Weighted clusters for the spin-1/2 XXZ model on the stacked prismatic pentagonal lattice, J = (1, 1, 1, 1, 1), Δ = 0.5

Spins 1/2 sit on the infinite stacked prismatic pentagonal lattice (identical layers directly above each other). Its 3D cell has three sites (A, B1, B2), and B2(−1,0,0) is B2 shifted by (−1,0,0) cells. Each cell's eight bonds form five symmetry classes:
class 1, J₁ = 1: B1–B2, B1–B2(−1,0,0) (in a layer, making chains)
class 2, J₂ = 1: A–B1, A–B2(0,−1,0) (in a layer, making three-site paths)
class 3, J₃ = 1: A–A(1,0,0) (in a layer, making chains)
class 4, J₄ = 1: B1–B1(0,0,1), B2–B2(0,0,1) (between layers, making chains)
class 5, J₅ = 1: A–A(0,0,1) (between layers, making chains)
H = Σ J (SˣᵢSˣⱼ + SʸᵢSʸⱼ + Δ SᶻᵢSᶻⱼ) counts each bond once, with Δ = 0.5 and ħ = 1. Bound the ground-state energy per site, e.

Bounds are rounded outwards (lower ones down, upper ones up). Unless stated otherwise, gaps and percentages come from the printed numbers.

Let t₁, t₂, t₃, t₄, t₅ be the means of ⟨SˣSˣ + SʸSʸ⟩ over each class and z₁, z₂, z₃, z₄, z₅ those of ⟨SᶻSᶻ⟩ over each class. Then e = (2/3)t₁ + (2/3)t₂ + (1/3)t₃ + (2/3)t₄ + (1/3)t₅ + (1/3)z₁ + (1/3)z₂ + (1/6)z₃ + (1/3)z₄ + (1/6)z₅. One bond splits by its total Sᶻ, with levels −0.625, 0.375, 0.125. Term by term, e ≥ −(8/3) × 0.625 > −1.6667.

Any state bounds e from above. These repeat a unit along the given cell vectors, perhaps with commuting or disjoint gates on top, so that interval arithmetic can evaluate them on the infinite lattice.
optimized unit | repeated by | e ≤
twelve unentangled spins | (2,0,0) (1,−1,1) (0,0,2) | −0.5690
twelve spins with 32 commuting gates exp(−iθSᶻSᶻ), one a bond, in local axes | (2,0,0) (1,−1,1) (0,0,2) | −0.6467
one 12-site cluster | (2,0,0) (1,−1,1) (0,0,2) | −0.6166
one 12-site cluster joined by three 4-site gates | (2,0,0) (1,−1,1) (0,0,2) | −0.6433

For Anderson's cluster bound, spread one cell's total couplings, 2 for t₁, 2 for t₂, 1 for t₃, 2 for t₄, 1 for t₅, 1 for z₁, 1 for z₂, 0.5 for z₃, 1 for z₄ and 0.5 for z₅, over the matching terms in a cluster, to make an operator W. Averaged over its symmetry copies, ⟨W⟩ = 3e in the ground state, so e ≥ λ/3 for its lowest eigenvalue λ. The weights can be tuned, and other terms added with weights that cancel over equivalent places, since neither changes that average. These are three of 16 clusters tried with tuned weights, each the best trade-off of bound and simplicity in its size range, except II, picked as a weaker contrast:
I, B1 with its five neighbours and six further sites: B1, A, B2, B2(−1,0,0), B1(0,0,1), B1(0,0,−1), A(0,0,1), A(0,0,−1), B1(1,0,0), B1(−1,0,0), A(1,0,0), A(−1,0,0)
II, a class-2 bond with eight of its nine neighbours and two further sites: A, B1, A(0,0,1), A(0,0,−1), B1(0,0,1), B1(0,0,−1), B2, B2(−1,0,0), A(1,0,0), A(−1,0,0), B1(0,0,2), B1(0,0,−2)
III, B1 with its five neighbours and eight further sites: B1, A, B2, B2(−1,0,0), B1(0,0,1), B1(0,0,−1), A(0,0,1), A(0,0,−1), B1(1,0,0), B1(−1,0,0), A(1,0,0), A(−1,0,0), A(0,1,0), A(−1,1,0)

The table has certified lower bounds on e, with the number of free weights in brackets. The gap is from a row's best bound to the best trial state's energy, relative to that energy's magnitude, 0.6467.
cluster | sites | bonds by class | equal weights | tuned weights | added pair terms | gap | seconds
I | 12 | 4+5+2+2+2 | −0.8460 | −0.7588 (6) | −0.7281 (16) | 13% | 1
II | 12 | 2+3+2+4+2 | −0.8922 | −0.8239 (4) | −0.7379 (14) | 14% | 2
III | 14 | 4+7+3+2+2 | −0.8516 | −0.7488 (10) | −0.7260 (32) | 12% | 8
On III, tuned weights close 50% of the gap from −0.8516 and added pair terms 11%.

Number the sites of I from 1 to 12. Each row's terms share its weight evenly.
for | terms | equal weight | mean in a ground state of that W | tuned weight
t₁ | 1–3, 1–4 | 1 | −0.068 | 1.3
t₁ | 3–9, 4–10 | 1 | −0.441 | 0.7
t₂ | 1–2 | 0.4 | −0.143 | 1.5
t₂ | 5–7, 6–8 | 0.8 | −0.292 | −0.1
t₂ | 9–11, 10–12 | 0.8 | −0.179 | 0.6
t₃ | 2–11, 2–12 | 1 | −0.259 | 1
t₄ | 1–5, 1–6 | 2 | −0.329 | 2
t₅ | 2–7, 2–8 | 1 | −0.287 | 1
z₁ | 1–3, 1–4 | 0.5 | −0.020 | 1.3
z₁ | 3–9, 4–10 | 0.5 | −0.208 | −0.3
z₂ | 1–2 | 0.2 | −0.032 | 0.8
z₂ | 5–7, 6–8 | 0.4 | −0.112 | 0.4
z₂ | 9–11, 10–12 | 0.4 | −0.067 | −0.2
z₃ | 2–11, 2–12 | 0.5 | −0.052 | 0.5
z₄ | 1–5, 1–6 | 1 | −0.132 | 1
z₅ | 2–7, 2–8 | 0.5 | −0.085 | 0.5
Equal weights let t₁ be −0.441 on 3–9 but −0.068 on the equivalent 1–3. Tuning gives these two terms the weights 0.35 and 0.65, and both means become −0.225 in a mixture of the tuned W's lowest states. For total Sᶻ = 0, 1, 2, 3, 4, W's lowest levels are −2.2771, −2.2562, −2.1955, −2.1076, −1.9162, and no other sector goes below the least of them. With these rounded weights, interval Cholesky factorization proves W ≥ −2.2771, so e ≥ −0.7591. The table's −0.7588 comes from a separate certificate, with the weights tuned to seven decimals.

That optimum still tells apart operators that the lattice makes equivalent. Added terms equalize the sets (a), (b) and (c) in turn, each the best of up to four tried, using three of the ten further free weights.
set | added terms | mean just before its turn | weight
(a) | SˣSˣ + SʸSʸ on 1–9, 1–10 | 0.070 | −0.45
(a) | SˣSˣ + SʸSʸ on 3–4 | 0.274 | 0.45
(b) | SˣSˣ + SʸSʸ on 2–3, 2–4 | 0.119 | 0.47
(b) | SˣSˣ + SʸSʸ on 3–11, 4–12 | 0.006 | −0.47
(c) | Sᶻ₂Sᶻ₃, Sᶻ₂Sᶻ₄ | 0.022 | 0.28
(c) | Sᶻ₃Sᶻ₁₁, Sᶻ₄Sᶻ₁₂ | −0.048 | −0.28
The 16 earlier weights are now 2.04, −0.04, 1.73, 0.01, 0.26, 1, 2, 1, 0.97, 0.03, 0.63, 0.44, −0.07, 0.5, 1, 0.5. With this rounding, W ≥ −2.1905, so e ≥ −0.7302, a gain of 0.0289. With unrounded weights, the three steps bring 49%, 39% and 12% of the gain. The table's −0.7281 comes from a separate certificate, with all 16 free weights tuned to seven decimals.

The best lower bound is the table's entry for III with added pair terms, whose certificate isn't printed. So −0.7260 ≤ e ≤ −0.6467, which is 0.0777 to 0.1570 below the unentangled state's −0.5690. Diagonalizing 15 sites with periods (2,0,−1) (1,0,2) (0,1,1) gives an uncertified −0.5988, which the upper bound rules out for the infinite lattice.
uncertified mean | optimum of cluster III | best trial state | difference × coefficient in e
t₁ | −0.2160 | −0.2229 | −0.0046
t₂ | −0.1992 | −0.1782 | 0.0140
t₃ | −0.2243 | −0.1790 | 0.0151
t₄ | −0.2909 | −0.2680 | 0.0153
t₅ | −0.2891 | −0.2668 | 0.0074
z₁ | −0.0559 | −0.0402 | 0.0052
z₂ | −0.0635 | −0.0327 | 0.0103
z₃ | −0.0508 | −0.0316 | 0.0032
z₄ | −0.0711 | −0.0464 | 0.0082
z₅ | −0.0725 | −0.0425 | 0.0050
The last column adds up to 0.0791, which differs from cluster III's gap of 0.0793 owing to rounding.

Retuning cluster I, without added terms, at other values of Δ gives these bounds, beside some of its uncertified means:
Δ | e ≥ | z₁ | z₂ | z₃ | z₄ | z₅
−0.1 | −0.6650 | −0.04 | −0.04 | −0.04 | −0.06 | −0.05
0.1 | −0.6921 | −0.05 | −0.05 | −0.04 | −0.07 | −0.06
0.3 | −0.7225 | −0.05 | −0.06 | −0.05 | −0.08 | −0.07
0.7 | −0.8015 | −0.07 | −0.10 | −0.07 | −0.10 | −0.10
0.9 | −0.8523 | −0.08 | −0.11 | −0.09 | −0.12 | −0.12
1.3 | −0.9754 | −0.11 | −0.13 | −0.10 | −0.15 | −0.14
Used as a trial state at another Δ, the original ground state has energy e + ((2/3)z₁ + (2/3)z₂ + (1/3)z₃ + (2/3)z₄ + (1/3)z₅)(Δ − 0.5), which can't be below that row's bound. Since e ≤ −0.6467, Δ = 1.3 gives (2/3)z₁ + (2/3)z₂ + (1/3)z₃ + (2/3)z₄ + (1/3)z₅ ≥ (−0.9754 + 0.6467)/0.8 ≥ −0.411 and Δ = −0.1 gives (2/3)z₁ + (2/3)z₂ + (1/3)z₃ + (2/3)z₄ + (1/3)z₅ ≤ (−0.6650 + 0.6467)/(−0.6) ≤ 0.031.